A contact force in a quadratic-plus-cubic potential

(a) A particle on the line has H = −d²/dx² + (1/2)δ(x) + V with V = 2|x|³ − x²/4 (ħ²/2m = 1). Enclose its lowest energy E₀.
(b) As in (a), with H = −d²/dx² + 2δ(x) + V.
(c) As in (a), with H = −d²/dx² + 3δ(x) + V.

Bounds are rounded outwards (lower ones down, upper ones up). Gaps and percentages come from the rounded numbers as printed.

(a) The ground state is even, so work on x > 0. The energy is ∫(ψ′² + Vψ²) + (1/4)ψ(0)². Completing the square with any W gives ∫((ψ′ + Wψ)² + Uψ²), with U = V + W′ − W², plus a boundary term. The boundary term is (W(0) + 1/4)ψ(0)², so W(0) = −1/4 gives E₀ ≥ inf U.

With W = ax − 1/4, inf U is largest near a = 1.52. For W = 3x/2 − 1/4, U = 2x³ − x²/4 + 3/2 − (9x²/4 − 3x/4 + 1/16), and
  U − 7/5 = 2x³ − 5x²/2 + 3x/4 + 3/80 = 2x(x − 2/3)² + (1/6)(x − 5/12)² + 37/4320 ≥ 0
so E₀ ≥ 7/5 = 1.4.

Upper bound. In this form of the energy a trial state needs no condition at 0. Take ψ = (1 + 3x)φ with φ = e^(−2x), so that ψ′/φ = 1 − 6x. Averaging over the normalized φ², ⟨xⁿ⁺¹⟩/⟨xⁿ⟩ = (n + 1)/4, so ⟨x⟩ = 1/4, ⟨x²⟩ = 1/8, ⟨x³⟩ = 3/32, ⟨x⁴⟩ = 3/32 and ⟨x⁵⟩ = 15/128. Then
  norm = ⟨9x² + 6x + 1⟩ = 9/8 + 3/2 + 1 = 29/8
  kinetic = ⟨36x² − 12x + 1⟩ = 9/2 − 3 + 1 = 5/2
  potential = ⟨18x⁵ + 39x⁴/4 + x³/2 − x²/4⟩ = 135/64 + 117/128 + 3/64 − 1/32 = 389/128
Also ψ(0)²/∫φ² = 4, so E₀ ≤ (5/2 + 389/128 + 1)/(29/8) = 837/464 < 1.804.

Take ψ = (1 + 3x + 6x²)φ with φ = e^(−3x), so that ψ′/φ = 3x − 18x². Averaging over the normalized φ², ⟨xⁿ⁺¹⟩/⟨xⁿ⟩ = (n + 1)/6, so ⟨x⟩ = 1/6, ⟨x²⟩ = 1/18, ⟨x³⟩ = 1/36, ⟨x⁴⟩ = 1/54, ⟨x⁵⟩ = 5/324, ⟨x⁶⟩ = 5/324 and ⟨x⁷⟩ = 35/1944. Then
  norm = ⟨36x⁴ + 36x³ + 21x² + 6x + 1⟩ = 2/3 + 1 + 7/6 + 1 + 1 = 29/6
  kinetic = ⟨324x⁴ − 108x³ + 9x²⟩ = 6 − 3 + 1/2 = 7/2
  potential = ⟨72x⁷ + 63x⁶ + 33x⁵ + 27x⁴/4 + x³/2 − x²/4⟩ = 35/27 + 35/36 + 55/108 + 1/8 + 1/72 − 1/72 = 209/72
Also ψ(0)²/∫φ² = 6, so E₀ ≤ (7/2 + 209/72 + 3/2)/(29/6) = 569/348 < 1.636.

So 1.400 ≤ E₀ ≤ 1.636, a gap of 15% of the zero-point energy (1.58). Numerically (uncertified) E₀ ≈ 1.5828. On the same scale the lower bound misses it by 12%, and the upper bounds 1.804 and 1.636 by 14% and 3.4%.

(b) The energy is ∫(ψ′² + Vψ²) + ψ(0)². The boundary term is (W(0) + 1)ψ(0)², so W(0) = −1 gives E₀ ≥ inf U.

With W = ax − 1, inf U is largest near a = 2.45. For W = 7x/3 − 1, U = 2x³ − x²/4 + 7/3 − (49x²/9 − 14x/3 + 1), and
  U − 4/3 = 2x³ − 205x²/36 + 14x/3 = 2x(x − 3/2)² + 11x²/36 + x/6 ≥ 0
so E₀ ≥ 4/3 > 1.33.

With W = ax/(x + 2) − 1, inf U is largest near a = 5.80. For W = 6x/(x + 2) − 1, U = 2x³ − x²/4 + 12/(x + 2)² − (5x − 2)²/(x + 2)², and
  (x + 2)²(U − 11/6) = 2x⁵ + 31x⁴/4 + 7x³ − 167x²/6 + 38x/3 + 2/3 = (x − 4/5)²(2x³ + 4175x²/384 + 1075x/48 + 25/24) + 149x⁴/1920 + 18x³/25 ≥ 0
so E₀ ≥ 11/6 > 1.83.

Upper bound. Take ψ = (1 + 4x)φ with φ = e^(−2x), so that ψ′/φ = 2 − 8x. Averaging over the normalized φ², ⟨xⁿ⁺¹⟩/⟨xⁿ⟩ = (n + 1)/4, so ⟨x⟩ = 1/4, ⟨x²⟩ = 1/8, ⟨x⁴⟩ = 3/32 and ⟨x⁵⟩ = 15/128. Then
  norm = ⟨16x² + 8x + 1⟩ = 2 + 2 + 1 = 5
  kinetic = ⟨64x² − 32x + 4⟩ = 8 − 8 + 4 = 4
  potential = ⟨32x⁵ + 12x⁴ − x²/4⟩ = 15/4 + 9/8 − 1/32 = 155/32
Also ψ(0)²/∫φ² = 4, so E₀ ≤ (4 + 155/32 + 4)/5 = 411/160 < 2.57.

Take ψ = (1 + 4x + 9x²)φ with φ = e^(−3x), so that ψ′/φ = −27x² + 6x + 1. Averaging over the normalized φ², ⟨xⁿ⁺¹⟩/⟨xⁿ⟩ = (n + 1)/6, so ⟨x⟩ = 1/6, ⟨x²⟩ = 1/18, ⟨x³⟩ = 1/36, ⟨x⁴⟩ = 1/54, ⟨x⁵⟩ = 5/324, ⟨x⁶⟩ = 5/324 and ⟨x⁷⟩ = 35/1944. Then
  norm = ⟨81x⁴ + 72x³ + 34x² + 8x + 1⟩ = 3/2 + 2 + 17/9 + 4/3 + 1 = 139/18
  kinetic = ⟨729x⁴ − 324x³ − 18x² + 12x + 1⟩ = 27/2 − 9 − 1 + 2 + 1 = 13/2
  potential = ⟨162x⁷ + 495x⁶/4 + 50x⁵ + 15x⁴/2 − x²/4⟩ = 35/12 + 275/144 + 125/162 + 5/36 − 1/72 = 7417/1296
Also ψ(0)²/∫φ² = 6, so E₀ ≤ (13/2 + 7417/1296 + 6)/(139/18) = 23617/10008 < 2.36.

So 1.83 ≤ E₀ ≤ 2.36, a gap of 23% of the zero-point energy (2.28). Numerically (uncertified) E₀ ≈ 2.276. On the same scale the lower bounds 1.33 and 1.83 miss it by 41% and 20%, and the upper bounds 2.57 and 2.36 by 13% and 3.7%.

(c) The energy is ∫(ψ′² + Vψ²) + (3/2)ψ(0)². The boundary term is (W(0) + 3/2)ψ(0)², so W(0) = −3/2 gives E₀ ≥ inf U.

With W = ax − 3/2, inf U is largest near a = 2.83. For W = 8x/3 − 3/2, U = 2x³ − x²/4 + 8/3 − (64x²/9 − 8x + 9/4), and
  U − 2/5 = 2x³ − 265x²/36 + 8x + 1/60 = 2x(x − 2)² + 23x²/36 + 1/60 ≥ 0
so E₀ ≥ 2/5 = 0.4.

With W = ax/(x + 2) − 3/2, inf U is largest near a = 8.37. For W = 33x/(4(x + 2)) − 3/2, U = 2x³ − x²/4 + 33/(2(x + 2)²) − 9(9x − 4)²/(16(x + 2)²), and
  (x + 2)²(U − 15/8) = 2x⁵ + 31x⁴/4 + 7x³ − 775x²/16 + 33x = x(x − 1)²(2x² + 47x/4 + 53/2) + 2x(x − 115/64)² + 87x/2048 ≥ 0
so E₀ ≥ 15/8 > 1.87.

Upper bound. Take ψ = (1 + 5x)φ with φ = e^(−2x), so that ψ′/φ = 3 − 10x. Averaging over the normalized φ², ⟨xⁿ⁺¹⟩/⟨xⁿ⟩ = (n + 1)/4, so ⟨x⟩ = 1/4, ⟨x²⟩ = 1/8, ⟨x³⟩ = 3/32, ⟨x⁴⟩ = 3/32 and ⟨x⁵⟩ = 15/128. Then
  norm = ⟨25x² + 10x + 1⟩ = 25/8 + 5/2 + 1 = 53/8
  kinetic = ⟨100x² − 60x + 9⟩ = 25/2 − 15 + 9 = 13/2
  potential = ⟨50x⁵ + 55x⁴/4 − x³/2 − x²/4⟩ = 375/64 + 165/128 − 3/64 − 1/32 = 905/128
Also ψ(0)²/∫φ² = 4, so E₀ ≤ (13/2 + 905/128 + 6)/(53/8) = 2505/848 < 2.96.

Take ψ = (1 + 4x + 12x²)φ with φ = e^(−3x), so that ψ′/φ = −36x² + 12x + 1. Averaging over the normalized φ², ⟨xⁿ⁺¹⟩/⟨xⁿ⟩ = (n + 1)/6, so ⟨x⟩ = 1/6, ⟨x²⟩ = 1/18, ⟨x³⟩ = 1/36, ⟨x⁴⟩ = 1/54, ⟨x⁵⟩ = 5/324, ⟨x⁶⟩ = 5/324 and ⟨x⁷⟩ = 35/1944. Then
  norm = ⟨144x⁴ + 96x³ + 40x² + 8x + 1⟩ = 8/3 + 8/3 + 20/9 + 4/3 + 1 = 89/9
  kinetic = ⟨1296x⁴ − 864x³ + 72x² + 24x + 1⟩ = 24 − 24 + 4 + 4 + 1 = 9
  potential = ⟨288x⁷ + 156x⁶ + 56x⁵ + 6x⁴ − x²/4⟩ = 140/27 + 65/27 + 70/81 + 1/9 − 1/72 = 5543/648
Also ψ(0)²/∫φ² = 6, so E₀ ≤ (9 + 5543/648 + 9)/(89/9) = 17207/6408 < 2.69.

So 1.87 ≤ E₀ ≤ 2.69, a gap of 32% of the zero-point energy (2.59). Numerically (uncertified) E₀ ≈ 2.594. On the same scale the lower bounds 0.40 and 1.87 miss it by 85% and 28%, and the upper bounds 2.96 and 2.69 by 14% and 3.7%.